Raising a lower bound with T1 and T2 operators, a few at a time: one C–C π bond and one C–O σ bond of vinyl acetate with its C2–O3 bond stretched to 1.65 Å

Vinyl acetate (C₄H₆O₂, SMILES C=COC(C)=O, with its heavy atoms numbered from the left), with its C2–O3 bond stretched from 1.38 to 1.65 Å. Bond lengths in Å: C1–C2 1.32. We keep 4 electrons in 4 atom-centred combinations of RHF/6-31G orbitals, and freeze the other 42. They are 1 = sp(C2→O3), 2 = sp(O3→C2), 3 = p(C1), 4 = p(C2).

Let a_p and b_p remove an up and a down electron from orbital p, and E_pq = a_p†a_q + b_p†b_q. Then H = Σ h_pq E_pq + ½ Σ (pq|rs) (E_pq E_rs − δ_qr E_ps) is defined by these rounded integrals, with h_pq = h_qp and (pq|rs) = (qp|rs) = (rs|pq). Any others are set to zero. That can drop small repulsion integrals, apart from their mean field, which we add to h. With that and the rounding, this H is only a model of the active space. Energies are in millihartree.
h11 = −1715, h22 = −1947, h33 = −1198, h44 = −1546, h12 = −336, h34 = −130
(11|11) = 714, (11|22) = 456, (11|33) = 315, (11|44) = 581, (22|22) = 959, (22|33) = 217, (22|44) = 345, (33|33) = 607, (33|44) = 330, (44|44) = 623
(12|12) = 13, (13|13) = 2, (14|14) = 48, (34|34) = 5
(11|12) = 9, (11|34) = −16, (22|12) = −3, (22|34) = −9, (33|12) = −6, (33|34) = −10, (44|12) = −3, (44|34) = −11
(13|14) = −4

E₀ is the lowest energy of this finite-basis H for N↑ = 2 up and N↓ = 2 down electrons. Write u_p = a_p†a_p and d_p = b_p†b_p for the occupations. ⟨H⟩ is linear in the moments, the expectation values of normal-ordered products, which make up the reduced density matrices (RDMs). As H is real, we can take the state to be real, so that a product and its adjoint have the same moment. We also average every state over exchanging up and down, so that ⟨d1⟩ = ⟨u1⟩ and so on. Minimizing ⟨H⟩ over all values of the moments that meet a chosen set of necessary conditions is a semidefinite program, and gives a lower bound (the variational 2-RDM method, or bootstrap).

The N-representability conditions that we impose are:
- Sum rules: ⟨(N↑ − 2)X⟩ = ⟨(N↓ − 2)X⟩ = 0, where X is 1, a_p†a_q or b_p†b_q.
- The square O†O has ⟨O†O⟩ ≥ 0 for every real combination O of the operators in a chosen basis, so that their moment matrix ⟨A†B⟩ is positive semidefinite. It has a block for each way of changing N↑ and N↓, up to exchanging them: a†a (with b†b and 1), a†b, aa, ba, a†a†, a†b†, a and a†. Complete blocks give the P (pair), Q (hole pair) and G (particle–hole) conditions.

For a cubic operator O, the three-body terms cancel in the anticommutator {O†, O} = O†O + OO†, which we take as its square. So ⟨{O†, O}⟩ ≥ 0 is one more condition on the same moments (Erdahl). Cubic operators in the basis get blocks of their own, with entries ⟨{A†, B}⟩. The blocks are a†aa (with b†ba) and b†aa, which if complete give the T2 condition, and aaa and baa, which give T1. As in the T2′ condition, block a†aa can also take linear operators L′ and L″, through ⟨(O + L′)†(O + L′) + (O + L″)(O + L″)†⟩ ≥ 0.

This H is small enough to diagonalize, so we do that first. To make a trial state, we take the main kets of the exact lowest state, and optimize and round their amplitudes. This trial state, which we don't normalize, gives an upper bound. In its kets, pq creates the singlet pair a_p†b_q† + a_q†b_p†, and pp creates a_p†b_p†.
ψ = 200|22 34⟩ + 165|12 34⟩ + 140|22 44⟩ + 122|22 33⟩ + 107|12 33⟩ + 103|12 44⟩ + 76|11 34⟩ + 56|11 33⟩ + 46|11 44⟩ + 9|14 23⟩ − 5|11 22⟩
Its energy is U ≈ −4979.837, and its correlation energy, counted from the determinant of its most occupied natural orbitals, is 50. The orbitals hold 0.65, 1.35, 0.99 and 1.01 electrons. By the gap we mean U minus the lower bound, and by a gain or loss a rise or fall of the lower bound. We also use E₀ to judge our progress and decide when to stop.

We start with every linear and quadratic operator in the basis. The bound is then −4981.268.

At each step we look for single operators or small groups that would rule out the current minimizer, and shortlist them, mainly by cheap estimates that use ψ. We try each candidate by solving again, and keep the one that raises the bound most per operator. Those that we show or work through are picked afterwards: the winner, and a sample that favours large gains and violations. Choices are made before rounding, and ties or very near ties are broken arbitrarily. Gains, losses and computed bounds follow from the rounded gaps, so a very small gain or loss shows as zero. Moments, matrix entries, weights and other diagnostics are each rounded from unrounded values, so they can disagree in the last digits, or show as zero when small. Numbers are computed in floating point unless they are called proved. Proved bounds are rounded outwards, and the windows between them come from the printed numbers, as do percentages. By the minimizer we mean the optimal moments, taken near their analytic centre if they aren't unique.

The dual solution is a certificate: it writes ⟨H⟩ as the bound plus nonnegative terms, such as weighted squares. A term's slack is its value in ψ, so the slacks add up to the gap and show where the bound, or ψ, falls short. In a tight certificate, an operator's square can therefore have a large weight only if the operator nearly annihilates ψ. A certificate's split into squares isn't unique, so squares that we quote in different places can come from different splits. If a square averages to −v at the minimizer, forcing it up to zero should raise the bound by about kv²/2, where k is its stiffness. A new operator often gains more than that, since it allows other squares too. One extra solve gives the stiffness of every square: 1/k = gᵀ(∇²Φ)⁻¹g, where g is the gradient of that average with respect to the independent moments, and Φ = −μ Σ log det is the interior-point solver's barrier, summed over the blocks and scalar inequalities, at the central path's point with μ = gap/200.

Step 1. The gap is 1.431. We try 23 candidates, and show 7.
Terms with most slack, taking at most one from each block: the square of a3†a2 + b3†b2 − 0.99 a1†a4 − 0.99 b1†b4 + … with weight 12 has 0.67.
The off-diagonal moments that lower the minimizer's energy most, relative to ψ, are ⟨a1†b1†b4a4⟩ = −0.008 (−0.003 in ψ; coefficient 96 in ⟨H⟩, counting every term with this moment) and ⟨a1†b4†b1a4⟩ = −0.015 (−0.010 in ψ; coefficient 96 in ⟨H⟩).
add | lowest eigenvector of the enlarged matrix | eigenvalue −v | eigenvector's square in ψ | k | kv²/2 | gain
a4†a2a1, b2†b3a2, b3†b2a2, b4†b1a2 | a4†a2a1 − 0.1 b4†b1a2 − 0.06 b3†b2a2 + 0.04 b2†b3a2 | −0.0013 | 0.00057 | 1600000 | 1.4 | 0.684
a4†a2a1, b2†b3a2, b4†b1a2 | a4†a2a1 − 0.06 b4†b1a2 + 0.04 b2†b3a2 | −0.0010 | 0.00059 | 1300000 | 0.65 | 0.561
a4†a2a1, b4†b1a2 | a4†a2a1 − 0.06 b4†b1a2 | −0.00057 | 0.00036 | 1900000 | 0.31 | 0.313
b2†a3a1, b2†a4a2, b3†a2a1, b3†a4a3 | 0.7 b3†a2a1 + 0.7 b3†a4a3 − 0.2 b2†a4a2 + 0.1 b2†a3a1 | −0.0017 | 0.00061 | 610000 | 0.88 | 0.757
b3a2a1, b2a3a1, b2a4a2, b3a4a3 | 0.7 b3a4a3 + 0.7 b3a2a1 + 0.2 b2a3a1 − 0.1 b2a4a2 | −0.0017 | 0.00061 | 610000 | 0.88 | 0.757
b3a2a1, b2a3a1, b3a4a3 | 0.7 b3a2a1 + 0.7 b3a4a3 + 0.07 b2a3a1 | −0.0011 | 0.00050 | 830000 | 0.50 | 0.546
b4a3a1, b4a4a1, b4a4a2, b1a4a3 | 0.8 b1a4a3 + 0.4 b4a4a2 − 0.3 b4a3a1 − 0.2 b4a4a1 | −0.0016 | 0.00046 | 230000 | 0.29 | 0.609
We keep b2†a3a1, b2†a4a2, b3†a2a1 and b3†a4a3. The new certificate has b2†a4a2 in the square of b3†a4a3 + 0.79 b3†a2a1 − 0.13 b2†a4a2 + 0.07 b2†a3a1, with weight 355.

Step 2. The gap is 0.674. We try 23 candidates, and show 10.
Slack in each block or other part of the certificate, leaving out any that rounds to zero: a†a 0.22, a†b 0.09, aa 0.04, ba 0.07, a†a† 0.03, a†b† 0.08, b†aa 0.14.
Off the diagonal, the energy is lowered most by ⟨a1†b4†b1a4⟩ = −0.016 (−0.010 in ψ; coefficient 96 in ⟨H⟩) and ⟨a1†b1†b4a4⟩ = −0.0029 (−0.0025 in ψ; coefficient 96 in ⟨H⟩).
The minimizer has ⟨d3a3†a4⟩ = 0.2248 (0.2260 in ψ; coefficient −40 in ⟨H⟩). For A = b3†a4a3, B = b4†a4a3, C = b2†a4a2 and D = b2†a3a2,
⟨{A†, A}⟩ = ⟨u3⟩ + ⟨u3u4⟩ − ⟨u3d3⟩ − ⟨u3d4⟩ = 0.00106
⟨{A†, B}⟩ = ⟨a3†a4⟩ − ⟨d3a3†a4⟩ − ⟨d4a3†a4⟩ = 0.00071, ⟨{B†, B}⟩ = ⟨u4⟩ + ⟨u3u4⟩ − ⟨u3d4⟩ − ⟨u4d4⟩ = 0.00103
⟨{A†, C}⟩ = −⟨a2†b3†b2a3⟩ = 0.0146, ⟨{B†, C}⟩ = −⟨a2†b3†b2a4⟩ = 0, ⟨{C†, C}⟩ = ⟨u2⟩ + ⟨u2u4⟩ − ⟨u2d2⟩ − ⟨u2d4⟩ = 0.25
⟨{A†, D}⟩ = ⟨a2†b3†b2a4⟩ = 0, ⟨{B†, D}⟩ = ⟨a2†b4†b2a4⟩ = 0.0155, ⟨{C†, D}⟩ = ⟨u2a3†a4⟩ − ⟨d2a3†a4⟩ = 0.00, ⟨{D†, D}⟩ = ⟨u2⟩ + ⟨u2u3⟩ − ⟨u2d2⟩ − ⟨u2d3⟩ = 0.28
So O = A − B − 0.06C + 0.05D has ⟨{O†, O}⟩ = −0.0010, against 0.00049 in ψ.
Adding b2†a3a2 and b4†a4a3 would give the enlarged matrix the lowest eigenvalue −0.00084, whose eigenvector's square has stiffness 160000, which suggests a gain of 0.056. They gain 0.159, and separately they gain 0.106 and 0.027.
Other candidates:
add | eigenvector | −v | in ψ | k | kv²/2 | gain
b1†a3a1 | b3†a4a3 − 0.2 b2†a4a2 + 0.2 b2†a3a1 − 0.06 b1†a3a1 + … | −0.00032 | 0.00026 | 2200000 | 0.11 | 0.098
b1†a3a1, b1†a4a1 | 0.7 b2†a4a2 − 0.6 b3†a4a3 + 0.4 b1†a4a1 − 0.2 b2†a3a1 + … | −0.00086 | 0.00034 | 230000 | 0.085 | 0.183
b1†a3a1, b1†a3a2, b4†a4a3 | 0.6 b4†a4a3 − 0.5 b2†a3a1 − 0.4 b3†a4a3 + 0.3 b1†a3a1 + … | −0.0016 | 0.00027 | 86000 | 0.11 | 0.224
b1†a3a1, b4†a4a3 | 0.7 b3†a4a3 − 0.6 b4†a4a3 − 0.2 b2†a4a2 + 0.1 b2†a3a1 + … | −0.0010 | 0.00033 | 130000 | 0.065 | 0.167
b1†a4a2 | b3†a4a3 − 0.2 b2†a4a2 + 0.1 b2†a3a1 − 0.05 b1†a4a2 + … | −0.00025 | 0.00027 | 3600000 | 0.11 | 0.078
b2†a4a1 | b3†a4a3 − 0.1 b2†a4a2 + 0.1 b2†a3a1 + 0.05 b2†a4a1 + … | −0.00024 | 0.00025 | 4500000 | 0.13 | 0.077
b2†a3a2 | b3†a4a3 − 0.2 b2†a4a2 + 0.2 b2†a3a1 + 0.06 b2†a3a2 + … | −0.00035 | 0.00027 | 2200000 | 0.13 | 0.106
b4†a2a1 | 0.7 b3†a2a1 + 0.7 b4†a2a1 + 0.1 b3†a4a3 − 0.04 b2†a4a2 + … | −0.00071 | 0.000022 | 160000 | 0.040 | 0.061
b4a2a1, b2a4a1, b1a4a2 | 0.7 b4a2a1 − 0.6 b1a4a2 + 0.5 b2a4a1 | −0.0013 | 0.00045 | 140000 | 0.12 | 0.079
We keep b2†a3a2, which takes two electrons from sp(O3→C2) and p(C1) and puts one into sp(O3→C2).

Step 3. The gap is 0.568. We try 22 candidates, and show 8.
Terms with most slack: the square of u4 + d4 + 0.55 u1 − 1.48 + … with weight 259 has 0.08; the square of a4†b4 − 0.91 a1†b1 − 0.79 a4†b3 − 0.72 a2†b1 + … with weight 44 has 0.06; the square of a4a3 − 0.21 a2a1 with weight 165 has 0.039.
(a) The minimizer has ⟨d3a3†a4⟩ = 0.2250 (0.2260 in ψ; coefficient −40 in ⟨H⟩). For A = b3†a4a3, B = b4†a4a3, C = b2†a3a2 and D = b2†a4a2,
⟨{A†, A}⟩ = ⟨u3⟩ + ⟨u3u4⟩ − ⟨u3d3⟩ − ⟨u3d4⟩ = 0.00095
⟨{A†, B}⟩ = ⟨a3†a4⟩ − ⟨d3a3†a4⟩ − ⟨d4a3†a4⟩ = 0.00064, ⟨{B†, B}⟩ = ⟨u4⟩ + ⟨u3u4⟩ − ⟨u3d4⟩ − ⟨u4d4⟩ = 0.00092
⟨{A†, C}⟩ = ⟨a2†b3†b2a4⟩ = 0.0002, ⟨{B†, C}⟩ = ⟨a2†b4†b2a4⟩ = 0.0134, ⟨{C†, C}⟩ = ⟨u2⟩ + ⟨u2u3⟩ − ⟨u2d2⟩ − ⟨u2d3⟩ = 0.28
⟨{A†, D}⟩ = −⟨a2†b3†b2a3⟩ = 0.0125, ⟨{B†, D}⟩ = −⟨a2†b3†b2a4⟩ = −0.0002, ⟨{C†, D}⟩ = ⟨u2a3†a4⟩ − ⟨d2a3†a4⟩ = 0.00, ⟨{D†, D}⟩ = ⟨u2⟩ + ⟨u2u4⟩ − ⟨u2d2⟩ − ⟨u2d4⟩ = 0.25
So O = A − B + 0.05C − 0.05D has ⟨{O†, O}⟩ = −0.00068, against 0.00041 in ψ.
Adding b4†a4a3 would give eigenvalue −0.00054 and stiffness 270000, so we expect 0.039. It gains 0.053.
(b) The minimizer has ⟨a1†b4†b1a4⟩ = −0.014 (−0.010 in ψ; coefficient 96 in ⟨H⟩) and ⟨u1d3⟩ = 0.175 (0.171 in ψ). For A = b4†a4a3, B = b1†a3a1 and C = b2†a3a2,
⟨{A†, A}⟩ = ⟨u4⟩ + ⟨u3u4⟩ − ⟨u3d4⟩ − ⟨u4d4⟩ = 0.0009
⟨{A†, B}⟩ = ⟨a1†b4†b1a4⟩ = −0.0142, ⟨{B†, B}⟩ = ⟨u1⟩ + ⟨u1u3⟩ − ⟨u1d1⟩ − ⟨u1d3⟩ = 0.2477
⟨{A†, C}⟩ = ⟨a2†b4†b2a4⟩ = 0.0134, ⟨{B†, C}⟩ = −⟨a1†b2†b1a2⟩ = −0.2636, ⟨{C†, C}⟩ = ⟨u2⟩ + ⟨u2u3⟩ − ⟨u2d2⟩ − ⟨u2d3⟩ = 0.2804
So O = A + 0.8B + 0.7C has ⟨{O†, O}⟩ = −0.0024, against 0.00079 in ψ.
Adding b1†a3a1 and b4†a4a3 would give eigenvalue −0.0013 and stiffness 150000, so we expect 0.13. They gain 0.196, and separately they gain 0.028 and 0.053.
Gains from other candidates: a1†a4a3, b1†b4a3 and b1†b3a4 → 0.045; b1†a3a1, b1†a4a2 and b4†a4a3 → 0.255; b1†a3a1, b2†a4a1 and b4†a4a3 → 0.246; b1†a3a2 → 0.090; b4†a2a1 → 0.044; b4a2a1, b2a4a1 and b1a4a2 → 0.073.
We keep b1†a3a1 and b4†a4a3. To see why b1†a3a1 and b2†a3a2 go together, note that b1†a3a1|12 34⟩ = −b2†a3a2|12 34⟩ and b1†a3a1|14 23⟩ = b2†a3a2|12 34⟩. In ψ, |12 34⟩ and |14 23⟩ have amplitudes 165 and 9, so they cancel in b1†a3a1 + 0.95 b2†a3a2. Its square averages to 0.0002 in ψ, against 0.25 for b1†a3a1 alone. The new certificate has b1†a3a1 in the square of b3†a2a1 + 0.46 b1†a3a1 + 0.43 b2†a3a2 + 0.021 b2†a3a1 + …, with weight 414, and its cross terms with b1†a3a1 supply −8.1 of the coefficient −24 of ⟨d3a1†a2⟩ in ⟨H⟩.

Step 4. The gap is 0.372. We try 22 candidates.
Slack by part: a†a 0.174, a†b 0.017, aa 0.021, ba 0.050, a†a† 0.021, a†b† 0.053, b†aa 0.036.
As a check, we then solve for each operator not yet in block b†aa, with these gains: b1†a2a1 → 0.000; b1†a4a1 → 0.037; b1†a3a2 → 0.063; b1†a4a2 → 0.059; b1†a4a3 → 0.001; b2†a2a1 → 0.000; b2†a4a1 → 0.050; b2†a4a3 → 0.000; b3†a3a1 → 0.000; b3†a4a1 → 0.000; b3†a3a2 → 0.000; b3†a4a2 → 0.000; b4†a2a1 → 0.008; b4†a3a1 → 0.000; b4†a4a1 → 0.000; b4†a3a2 → 0.000; b4†a4a2 → 0.000.
And for each not yet in block baa: b1a2a1 → 0.001; b2a2a1 → 0.000; b3a2a1 → 0.000; b4a2a1 → 0.000; b1a3a1 → 0.000; b2a3a1 → 0.000; b3a3a1 → 0.000; b4a3a1 → 0.000; b1a4a1 → 0.000; b2a4a1 → 0.000; b3a4a1 → 0.000; b4a4a1 → 0.000; b1a3a2 → 0.000; b2a3a2 → 0.000; b3a3a2 → 0.000; b4a3a2 → 0.000; b1a4a2 → 0.000; b2a4a2 → 0.000; b3a4a2 → 0.000; b4a4a2 → 0.000; b1a4a3 → 0.000; b2a4a3 → 0.000; b3a4a3 → 0.000; b4a4a3 → 0.000.
The best of these is also the best of our candidates. We keep b1†a3a2, which takes two electrons from sp(O3→C2) and p(C1) and puts one into sp(C2→O3). The new certificate has b1†a3a2 in the square of b2†a3a1 + 0.84 b1†a3a2 + 0.38 b2†a3a2 − 0.33 b1†a3a1 + …, with weight 277.

Step 5. The gap is 0.309. We try 19 candidates, and show 7.
The minimizer has ⟨a1†b4†b1a4⟩ = −0.0111 (−0.0101 in ψ; coefficient 96 in ⟨H⟩) and ⟨u1d3⟩ = 0.1730 (0.1710 in ψ). For A = b4†a4a3, B = b1†a3a1, C = b2†a3a2 and D = b2†a4a1,
⟨{A†, A}⟩ = ⟨u4⟩ + ⟨u3u4⟩ − ⟨u3d4⟩ − ⟨u4d4⟩ = 0.00068
⟨{A†, B}⟩ = ⟨a1†b4†b1a4⟩ = −0.01110, ⟨{B†, B}⟩ = ⟨u1⟩ + ⟨u1u3⟩ − ⟨u1d1⟩ − ⟨u1d3⟩ = 0.25168
⟨{A†, C}⟩ = ⟨a2†b4†b2a4⟩ = 0.01144, ⟨{B†, C}⟩ = −⟨a1†b2†b1a2⟩ = −0.26356, ⟨{C†, C}⟩ = ⟨u2⟩ + ⟨u2u3⟩ − ⟨u2d2⟩ − ⟨u2d3⟩ = 0.27621
⟨{A†, D}⟩ = −⟨a1†b4†b2a3⟩ = 0.0058, ⟨{B†, D}⟩ = −⟨a1†b4†b3a2⟩ = −0.1953, ⟨{C†, D}⟩ = ⟨a1†a4†a3a2⟩ = 0.2017, ⟨{D†, D}⟩ = ⟨u2⟩ + ⟨u1u4⟩ − ⟨u1d2⟩ − ⟨u2d4⟩ = 0.224
So O = A + 0.87B + 0.74C + 0.07D has ⟨{O†, O}⟩ = −0.00030, against 0.00033 in ψ.
Adding b2†a4a1 would give eigenvalue −0.00031 and stiffness 1300000, so we expect 0.062. It gains 0.047.
Other candidates:
add | eigenvector | −v | in ψ | k | kv²/2 | gain
b1†a4a2 | 0.7 b4†a4a3 + 0.6 b1†a3a1 + 0.4 b2†a3a2 − 0.1 b1†a4a2 + … | −0.00033 | 0.000019 | 1000000 | 0.054 | 0.044
b1†a4a3, b3†a4a1, b4†a3a1 | 0.8 b1†a4a3 + 0.4 b3†a4a1 + 0.4 b4†a3a1 | −0.00024 | 0.000084 | 2300000 | 0.066 | 0.037
b1a2a1, b2a2a1 | 0.7 b1a2a1 − 0.7 b2a2a1 | −0.00026 | 0.000090 | 1700000 | 0.057 | 0.049
b1a2a1, b3a3a2, b4a4a2 | 0.8 b1a2a1 + 0.4 b3a3a2 − 0.4 b4a4a2 | −0.00024 | 0.000084 | 2300000 | 0.066 | 0.037
b1a2a1, b1a4a3 | b1a2a1 − 0.3 b1a4a3 | −0.000020 | 0.000041 | 3200000 | 0.001 | 0.001
b1a4a1, b3a4a3, b4a4a3 | 0.7 b3a4a3 + 0.7 b4a4a3 + 0.012 b1a4a1 | −0.000025 | 0.000026 | 2300000 | 0.001 | 0.001
We keep b2†a4a1, which takes two electrons from sp(C2→O3) and p(C2) and puts one into sp(O3→C2).

Step 6. The gap is 0.262. We try 16 candidates, and show 6.
Slack by part: a†a 0.136, a†b 0.019, aa 0.012, ba 0.041, a†a† 0.012, a†b† 0.025, b†aa 0.017.
(a) The minimizer has ⟨a1†b4†b3a2⟩ = 0.1954 (0.1971 in ψ; coefficient 0 in ⟨H⟩). For A = b1†a4a2, B = b2†a4a1, C = b2†a4a2 and D = b1†a3a1,
⟨{A†, A}⟩ = ⟨u1⟩ − ⟨u1d2⟩ − ⟨u1d4⟩ + ⟨u2u4⟩ = 0.24750
⟨{A†, B}⟩ = −⟨a1†b1†b2a2⟩ = −0.15698, ⟨{B†, B}⟩ = ⟨u2⟩ + ⟨u1u4⟩ − ⟨u1d2⟩ − ⟨u2d4⟩ = 0.22400
⟨{A†, C}⟩ = ⟨a1†a2⟩ − ⟨d2a1†a2⟩ − ⟨d4a1†a2⟩ = −0.09949, ⟨{B†, C}⟩ = ⟨u4a1†a2⟩ − ⟨d2a1†a2⟩ = −0.09872, ⟨{C†, C}⟩ = ⟨u2⟩ + ⟨u2u4⟩ − ⟨u2d2⟩ − ⟨u2d4⟩ = 0.25241
⟨{A†, D}⟩ = ⟨a1†a3†a4a2⟩ = 0.21513, ⟨{B†, D}⟩ = −⟨a1†b4†b3a2⟩ = −0.19544, ⟨{C†, D}⟩ = 0, ⟨{D†, D}⟩ = ⟨u1⟩ + ⟨u1u3⟩ − ⟨u1d1⟩ − ⟨u1d3⟩ = 0.2524
So O = A + 0.86B + 0.73C − 0.2D has ⟨{O†, O}⟩ = −0.00026, against 0.00017 in ψ.
Adding b1†a4a2 would give eigenvalue −0.00027 and stiffness 310000, so we expect 0.011. It gains 0.065.
(b) For A = b1a2a1 and B = b2a2a1,
⟨{A†, A}⟩ = 1 − 2⟨u1⟩ − ⟨u2⟩ + ⟨u1u2⟩ + ⟨u1d1⟩ + ⟨u1d2⟩ = 0.00011
⟨{A†, B}⟩ = −⟨a1†a2⟩ + ⟨d1a1†a2⟩ + ⟨d2a1†a2⟩ = 0.00026, ⟨{B†, B}⟩ = 1 − ⟨u1⟩ − 2⟨u2⟩ + ⟨u1u2⟩ + ⟨u1d2⟩ + ⟨u2d2⟩ = 0.00009
So O = A − B has ⟨{O†, O}⟩ = −0.00032, against 0.00018 in ψ.
Adding b1a2a1 and b2a2a1 would give eigenvalue −0.00016 and stiffness 2100000, so we expect 0.027. They gain 0.029, though neither helps alone.
Gains from other candidates: b1†a4a1 → 0.008; b2†a4a3, b3†a4a2 and b4†a3a2 → 0.012; b4†a2a1 → 0.025; b2a2a1, b3a3a2 and b4a4a2 → 0.008.
We keep b1†a4a2, which takes two electrons from sp(O3→C2) and p(C2) and puts one into sp(C2→O3). The new certificate has b1†a4a2 in the square of b1†a4a2 + 0.86 b2†a4a1 + 0.78 b2†a4a2 − 0.15 b2†a3a1 + …, with weight 277.

Step 7. The gap is 0.197. We try 18 candidates, and show 6.
Terms with most slack: the square of u4 + d4 − 0.38 a4†a3 − 1.13 + … with weight 236 has 0.08; the square of a2†b2† + 0.45 a1†b2† + 0.45 a2†b1† + 0.34 a1†b1† + … with weight 644 has 0.017.
add | eigenvector | −v | in ψ | k | kv²/2 | gain
b1†a4a1 | 0.7 b3†a4a3 − 0.6 b2†a4a2 − 0.4 b1†a4a1 − 0.09 b1†a3a2 + … | −0.00011 | 0.000001 | 930000 | 0.006 | 0.018
b3†a3a2, b4†a4a1, b4†a4a2 | 0.7 b4†a4a2 + 0.7 b3†a3a2 − 0.008 b4†a4a1 | −0.000062 | 0.00011 | 2000000 | 0.004 | 0.003
b4†a2a1 | 0.7 b4†a2a1 + 0.4 b1†a4a2 + 0.4 b2†a4a1 + 0.4 b2†a4a2 + … | −0.00030 | 0.000002 | 550000 | 0.025 | 0.018
b1a2a1, b2a2a1 | 0.9 b2a2a1 − 0.4 b1a2a1 | −0.000034 | 0.000090 | 3400000 | 0.002 | 0.002
b2a2a1, b4a3a2 | b2a2a1 + 0.012 b4a3a2 | −0.000028 | 0.000071 | 15000000 | 0.006 | 0.006
b2a2a1, b2a4a3 | b2a2a1 − 0.3 b2a4a3 | −0.000053 | 0.000042 | 18000000 | 0.025 | 0.017
We keep b1†a4a1, which takes two electrons from sp(C2→O3) and p(C2) and puts one into sp(C2→O3). Note that (b2†a4a2)†|12 34⟩ = −(b1†a4a1)†|12 34⟩ and (b2†a4a2)†|14 23⟩ = (b1†a4a1)†|12 34⟩. In ψ, |12 34⟩ and |14 23⟩ have amplitudes 165 and 9, so they cancel in the adjoint of b2†a4a2 + 0.95 b1†a4a1. Its square averages to 0.0002 in ψ, against 0.25 for b2†a4a2 alone. The new certificate has b1†a4a1 in the square of b2†a4a2 − 0.93 b3†a4a3 + 0.68 b1†a4a2 + 0.47 b1†a4a1 + …, with weight 160.

Step 8. The gap is 0.179. We try 13 candidates, and show 5.
add | eigenvector | −v | in ψ | k | kv²/2 | gain
b1†a2a1, b3†a3a2, b4†a4a2 | 0.6 b4†a4a2 + 0.6 b3†a3a2 − 0.5 b1†a2a1 | −0.000025 | 0.0000076 | 5100000 | 0.002 | 0.003
b4†a2a1 | 0.7 b4†a2a1 + 0.5 b1†a4a2 + 0.4 b2†a4a1 + 0.2 b2†a4a2 + … | −0.00027 | 0.000002 | 590000 | 0.022 | 0.018
b2a2a1, b4a3a2 | b2a2a1 + 0.012 b4a3a2 | −0.000025 | 0.000071 | 16000000 | 0.005 | 0.005
b2a2a1, b3a4a2 | b2a2a1 + 0.012 b3a4a2 | −0.000022 | 0.000072 | 17000000 | 0.004 | 0.005
b2a2a1, b2a4a3 | b2a2a1 − 0.3 b2a4a3 | −0.000049 | 0.000042 | 18000000 | 0.022 | 0.015
We keep b4†a2a1, which takes two electrons from sp(C2→O3) and sp(O3→C2) and puts one into p(C2).

Step 9. The gap is 0.161. We try 9 candidates, and show 6.
Slack by part: a†a 0.095, a†b 0.003, ba 0.012, a†b† 0.039, b†aa 0.012.
add | eigenvector | −v | in ψ | k | kv²/2 | gain
b1†a2a1, b3†a3a2, b4†a4a2 | 0.6 b4†a4a2 + 0.6 b3†a3a2 − 0.5 b1†a2a1 | −0.000015 | 0.0000057 | 8500000 | 0.001 | 0.001
b3†a4a1, b3†a4a2, b4†a4a1, b4†a3a2 | 0.8 b3†a4a2 + 0.6 b4†a3a2 + 0.2 b4†a4a1 − 0.1 b3†a4a1 | −0.00014 | 0.000008 | 2200000 | 0.022 | 0.022
b3†a4a1, b3†a4a2, b4†a4a1, b4†a3a2, b4†a4a2 | 0.8 b3†a4a2 + 0.6 b4†a3a2 − 0.2 b3†a4a1 + 0.2 b4†a4a1 + … | −0.00020 | 0.000035 | 2000000 | 0.040 | 0.059
b2a2a1, b4a3a2 | b2a2a1 + 0.012 b4a3a2 | −0.000019 | 0.000070 | 19000000 | 0.003 | 0.003
b2a2a1, b2a4a3 | b2a2a1 − 0.3 b2a4a3 | −0.000043 | 0.000042 | 23000000 | 0.021 | 0.013
b3a3a1, b4a3a1, b4a4a1, b3a3a2, b4a3a2 | 0.8 b3a3a1 − 0.6 b4a4a1 + 0.2 b3a3a2 − 0.2 b4a3a2 + … | −0.00020 | 0.000035 | 2000000 | 0.040 | 0.059
We keep b3†a4a1, b3†a4a2, b4†a4a1, b4†a3a2 and b4†a4a2.

With 17 operators added, the bound is −4979.939 and the gap is 0.102. We stop here, because little is left to gain in this way.

To judge what completing one block would gain, we can add up kv²/2 over the negative eigenvectors that it would have at the last minimizer:
block | lowest eigenvalue | Σ kv²/2 | gain
a†aa | −0.00034 | 0.10 | 0.067
b†aa | −0.000079 | 0.008 | 0.018
aaa | 0 | 0 | 0.000
baa | −0.000079 | 0.008 | 0.018
Completing every cubic block would leave a gap of 0.035.

To see which of the first 8 choices still matter, we take each out of the final basis in turn:
operators | gain when added | loss if removed now
b2†a3a1, b2†a4a2, b3†a2a1, b3†a4a3 | 0.757 | 0.186
b2†a3a2 | 0.106 | 0.023
b1†a3a1, b4†a4a3 | 0.196 | 0.042
b1†a3a2 | 0.063 | 0.006
b2†a4a1 | 0.047 | 0.006
b1†a4a2 | 0.065 | 0.005
b1†a4a1 | 0.018 | 0.006
b4†a2a1 | 0.018 | 0.008

The sum-of-squares certificate for the conditions that we chose, rounded to rational numbers and verified in exact arithmetic, proves E₀ ≥ −4979.940. These are some of its main squares:
weight | operator | slack
171 | u4 + 0.99 u1 + 0.95 d4 − 2.31 + … | 0.023
405 | b4†a4a3 + 0.37 b1†a3a1 + 0.29 b3†a2a1 − 0.28 b1†a4a2 + … | 0.0001
338 | b4†a2a1 + 0.46 b3†a2a1 − 0.35 b1†a3a1 − 0.35 b2†a4a2 + … | 0.005
248 | b3†a4a2 + 0.8 b4†a3a2 + 0.2 b4†a4a1 − 0.19 b3†a4a1 + … | 0.006
193 | b3†a2a1 + 0.53 b1†a3a1 − 0.42 b1†a4a2 − 0.35 b2†a4a1 + … | 0.002
181 | b2†a3a1 + 0.96 b1†a3a2 − 0.76 b3†a4a3 + 0.7 b2†a3a2 + … | 0.001
Note that b4†a3a2|22 33⟩ = −b3†a4a2|22 44⟩. These kets have amplitudes 122 and 140 in ψ, so they cancel in b4†a3a2 + 0.87 b3†a4a2. Its square averages to 0.0015 in ψ, against 0.14 for b4†a3a2 alone.
Note that b1†a4a2|22 44⟩ = b1†a3a1|12 34⟩. These kets have amplitudes 140 and 165 in ψ, so they cancel in b1†a4a2 − 0.85 b1†a3a1. Its square averages to 0.064 in ψ, against 0.25 for b1†a4a2 alone.

With the trial state, we have proved −4979.940 ≤ E₀ ≤ −4979.837, a window of 0.103, or 0.21% of ψ's correlation energy. Our earlier diagonalization gave E₀ ≈ −4979.865, so the lower bound is off by 0.075 and the upper by 0.028.